Barta bounds for the 4fπ level of LiH³⁺ at R = 8

An electron in ℝ³ has H = −½Δ − 3/r_A − 1/r_B in atomic units, with A and B fixed 8 apart. With ξ = (r_A+r_B)/8 and η = (r_B−r_A)/8, 4fπ is ρe^(iφ)f(ξ)g(η), in cylindrical ρ and φ, where f has no node and g has 2 nodes. We enclose its energy E without any integral.

Bounds are rounded outwards (lower ones down, upper ones up). Gaps come from the printed bounds.

For E = −(1/32)p², 2r_Ar_B(H−E) acts on fg as the sum of
X = −(ξ²−1)∂² − 4ξ∂ + p²(ξ²−1) − 32ξ and Y = −(1−η²)∂² + 4η∂ + p²(1−η²) − 16η.
X's lowest eigenvalue α and Y's third β grow with p and cancel at 4fπ, so α + β ≥ 0 at some p proves E ≥ −(1/32)p². Barta's inequality, applied between the nodes, keeps them within the ranges of Xf/f and Yg/g for trial functions with the right numbers of nodes. These ratios have poles unless Xf and Yg vanish at the nodes.

From below, take p = 3.952, t = (ξ−1)/(ξ+1) in [0,1), and f = (ξ+1)^(2.0486) e^(−3.952ξ)h(t). Then Xf/f has the term (7.904×4.0486 − 32)ξ ≥ 0.0001344, and the rest is −20.2893 − 6.2454t − [t(1−t)²h″ + (2 − 13.7108t − 4.0972t²)h′]/h. Put h = exp(∫v dt) with v = 0.4256. That makes the rest
−21.1405 − 0.5912t + 2.1060t² − 0.1811t³,
whose turning and end values are −21.1405 at t = 0, −21.1825 at 0.14 and −19.8068 at 1. Adding the ξ term's 0.0001344, α ≥ −21.183.
Put g = (η−0.2408)(η−0.8042)exp(∫v dη) with v = ℓ + (η−0.2408)(η−0.8042)(−0.5442 + 0.0446η), where ℓ ≈ 2.0760 + 0.8730η has the least degree that makes Yg vanish at 0.2408 and 0.8042. Then Yg/g = 15.6183 − 16η − 15.6183η² − (1−η²)(5.3335 + 4.5345η − 0.0911η² − 1.5380η³ + 0.4784η⁴ − 0.0527η⁵ + 0.0020η⁶) + 4η(1.9706 + 1.4504η − 0.5908η² + 0.0446η³) − (−10.9397 − 12.3985η − 4.4511η² + 2.2700η³ − 0.1784η⁴), the last bracket coming from differentiating the factor (η−0.2408)(η−0.8042). That is
21.2245 − 0.2537η + 0.0589η² + 1.4392η³ − 0.2127η⁴ − 1.4853η⁵ + 0.4764η⁶ − 0.0527η⁷ + 0.0020η⁸,
whose turning and end values are 21.9016 at η = −1, 21.1918 at −0.66, 21.2702 at −0.27, 21.1851 at 0.25, 21.3366 at 0.79 and 21.1966 at 1. So β ≥ 21.185, α + β ≥ 0.002, and E ≥ −(1/32)(3.952)² ≥ −0.4881. Here and below, coefficients are shown rounded, but each step and value uses the exact ones.

From above, take p = 3.92, and f = (ξ+1)^(2.081) e^(−3.92ξ)h(t). Then Xf/f has the term (7.84×4.081 − 32)ξ ≤ −0.00496, and the rest is −20.4770 − 6.4116t − [t(1−t)²h″ + (2 − 13.518t − 4.162t²)h′]/h. Put h = exp(∫v dt) with v = 0.363. That makes the rest
−21.2030 − 1.6363t + 1.7743t² − 0.1318t³,
whose turning and end values are −21.2030 at t = 0, −21.5943 at 0.49 and −21.1968 at 1. Adding the ξ term's −0.00496, α ≤ −21.201.
Put g = (η−0.237)(η−0.803)exp(∫v dη) with v = ℓ + (η−0.237)(η−0.803)(−0.557 − 0.047η), where ℓ ≈ 2.0656 + 0.8582η has the least degree that makes Yg vanish at 0.237 and 0.803. Then Yg/g = 15.3664 − 16η − 15.3664η² − (1−η²)(5.2686 + 4.5824η − 0.0917η² − 1.6359η³ + 0.1239η⁴ + 0.0478η⁵ + 0.0022η⁶) + 4η(1.9596 + 1.4285η − 0.5081η² − 0.047η³) − (−10.9083 − 12.1777η − 4.7793η² + 2.1302η³ + 0.188η⁴)
= 21.0061 − 0.5663η + 0.4873η² + 2.0556η³ − 0.5917η⁴ − 1.6837η⁵ + 0.1217η⁶ + 0.0478η⁷ + 0.0022η⁸,
whose turning and end values are 21.1723 at η = −1, 21.0461 at −0.84, 21.1819 at −0.41, 20.9232 at 0.25, 21.1673 at 0.78 and 20.8790 at 1. So β ≤ 21.182, α + β ≤ −0.019, and E ≤ −(1/32)(3.92)² ≤ −0.4802.

At p = 3.952, α's floor −21.183 becomes −26.54 without the coefficient 0.4256. At p = 3.952, β's floor 21.185 becomes 18.80 with the node 0.2408 at 0.1908, 16.69 with the node 0.2408 at 0.2908, 8.01 with the node 0.8042 at 0.7542, 10.43 with the node 0.8042 at 0.8542, 17.02 without the coefficient −0.5442 and 21.167 without the coefficient 0.0446. Without (ξ+1)^(2.0486), Xf/f would fall like −16.192ξ and give no bound.

Tuning p, the nodes and the polynomials in the two exponents, of the listed degrees in t and η, gives these bounds on E. It starts from a fit to the finite-difference results below. The slack is how far the floors lie under α and β at the true p.
degrees | lower | upper | gap/(−E) | slack under α, β | time
0, 2 | −0.608 | −0.452 | 32% | 5, 1 | 90 ms
0, 3 | −0.579 | −0.464 | 24% | 5, 0.07 | 0.1 s
1, 4 | −0.4880 | −0.4808 | 1.5% | 0.01, 0.07 | 0.1 s
1, 5 | −0.4868 | −0.4820 | 0.99% | 0.01, 0.02 | 0.1 s
2, 6 | −0.48635 | −0.48614 | 0.043% | 0.003, 0.004 | 0.1 s
3, 8 | −0.486209 | −0.486193 | 0.0033% | 2×10⁻⁵, 0.0002 | 0.2 s
4, 10 | −0.4862050 | −0.4862029 | 0.00043% | 4×10⁻⁶, 5×10⁻⁵ | 0.2 s

Finite differences, uncertified, give E ≈ −0.486204 and α = −β ≈ −21.22, with g vanishing at η ≈ 0.240 and 0.804.